Ground-state bootstrap of three coupled Kerr oscillators with one-photon driving

Bosonic modes a, b and c have, with no cut-off on the number of quanta,
  H = a†²a² − a†a + (a† + a) + b†²b² − b†b + (b† + b) + c†²c² − c†c + (c† + c) + (a†b + b†a) + (b†c + c†b).
Bound its lowest eigenvalue E₀ on both sides.

Bounds, including derived ones, are rounded outwards (lower ones down, upper ones up). Widths and growth factors come from the printed numbers.

Means are taken in a ground state, averaged over (a, c) → (c, a) and complex conjugation, so they are real. The equations of motion are
  [a, H] = 2a†a² − a + b + 1
  [b, H] = 2b†b² + a − b + c + 1
  [c, H] = 2c†c² + b − c + 1
Stationarity, ⟨[O, H]⟩ = 0, gives
  O = a: 2⟨a†a²⟩ − ⟨a⟩ + ⟨b⟩ + 1 = 0
  O = b: 2⟨b†b²⟩ + ⟨a⟩ − ⟨b⟩ + ⟨c⟩ + 1 = 0
  O = a²: 4⟨a†a³⟩ + 2⟨ab⟩ + 2⟨a⟩ = 0
  O = a†b: −2⟨a†b†a²⟩ + 2⟨b†²ab⟩ + ⟨a†a⟩ + ⟨c†a⟩ − ⟨b†b⟩ + ⟨a⟩ − ⟨b⟩ = 0
  O = ab: 2⟨a†a²b⟩ + 2⟨b†ab²⟩ + ⟨a²⟩ − 2⟨ab⟩ + ⟨ac⟩ + ⟨b²⟩ + ⟨a⟩ + ⟨b⟩ = 0
No operator lowers the ground energy, so ⟨O†[H, O]⟩ ≥ 0:
  O = a: −2⟨a†²a²⟩ + ⟨a†a⟩ − ⟨b†a⟩ − ⟨a⟩ ≥ 0
  O = a†: 2⟨a†²a²⟩ + 3⟨a†a⟩ + ⟨b†a⟩ + ⟨a⟩ − 1 ≥ 0
  O = b: −2⟨b†²b²⟩ − ⟨b†a⟩ + ⟨b†b⟩ − ⟨c†b⟩ − ⟨b⟩ ≥ 0
  O = b†: 2⟨b†²b²⟩ + ⟨b†a⟩ + 3⟨b†b⟩ + ⟨c†b⟩ + ⟨b⟩ − 1 ≥ 0
  O = a†a: −⟨b†a⟩ − ⟨a⟩ ≥ 0
  O = a†b: 2⟨a†²b†a²b⟩ − 2⟨a†b†²ab²⟩ − ⟨a†b†a²⟩ + 4⟨a†b†ab⟩ − ⟨a†c†ab⟩ + ⟨b†²ab⟩ − 2⟨b†²b²⟩ − ⟨a†ab⟩ + ⟨b†ab⟩ − ⟨b†a⟩ − ⟨c†b⟩ − ⟨b⟩ ≥ 0

By themselves, squares O†O with O above degree 2 add nothing, since their leading terms can't cancel. They count in the rows that impose both ⟨O†O⟩ ≥ 0 and ⟨O†[H, O]⟩ ≥ 0. The table has the least and greatest ⟨H⟩ that the constraints allow, for all O up to a degree, from exactly checked semidefinite duals. The width between them is relative to 1.96, the best upper bound's gain over the best coherent state, whose energy is about −6.372.

constraints | free moments | lower | upper | width | seconds
squares only | 64 | −8.381 | none | — | 0.2
both, degree 2 | 110 | −8.377 | −3.00 | 2.7 | 0.7
both, degree 3 | 410 | −8.3355 | −7.95 | 0.20 | 46

A trial state with 18 oscillator states a mode gives E₀ ≤ −8.3339. With constraints left out at degree 3, each bound's distance from the opposite end of the best interval, [−8.3355, −8.3339], grows by the factor in brackets:

restriction | lower | upper
O above degree 2 only annihilates | −8.371 (×23) | −3.49 (×13)
O above degree 2 has at most one creation operator | −8.349 (×9.4) | −4.39 (×10)
no O above degree 2 mixes modes | −8.353 (×12) | −3.60 (×12)
⟨O†[H, O]⟩ ≥ 0 only to degree 2, stationarity kept | −8.3409 (×4.4) | −4.56 (×9.8)
⟨O†O⟩ only to degree 2 | −8.365 (×19) | −6.18 (×5.6)

With ⟨H⟩ at most the trial state's energy, the constraints bound other means, beside uncertified values.

mean of | certified at degree 3 | an optimum with squares only
a†a | [1.6484, 1.6516] | 1.65
b†b | [1.5269, 1.5343] | 1.55
a†²a² | [1.7386, 1.7470] | 1.71
a† + a | [−2.2457, −2.2376] | −2.19
a†² + a² | [1.624, 1.635] | 1.52
a†b + b†a | [−2.837, −2.826] | −2.82
a†b† + ab | [−1.456, −1.438] | −1.28
a†b†ab | [2.279, 2.293] | 2.32

The best coherent state, rounded to a = −1.2, b = 1.1 and c = −1.2, gives E₀ ≤ −6.358. The ratio ⟨a†²a²⟩/⟨a†a⟩² is in [0.6373, 0.6430], so the number distribution is narrower than Poisson's. The variance of a + a† is in [0.877, 0.932], below the vacuum's 1. The covariance of a†a and b†b is negative, in [−0.256, −0.223].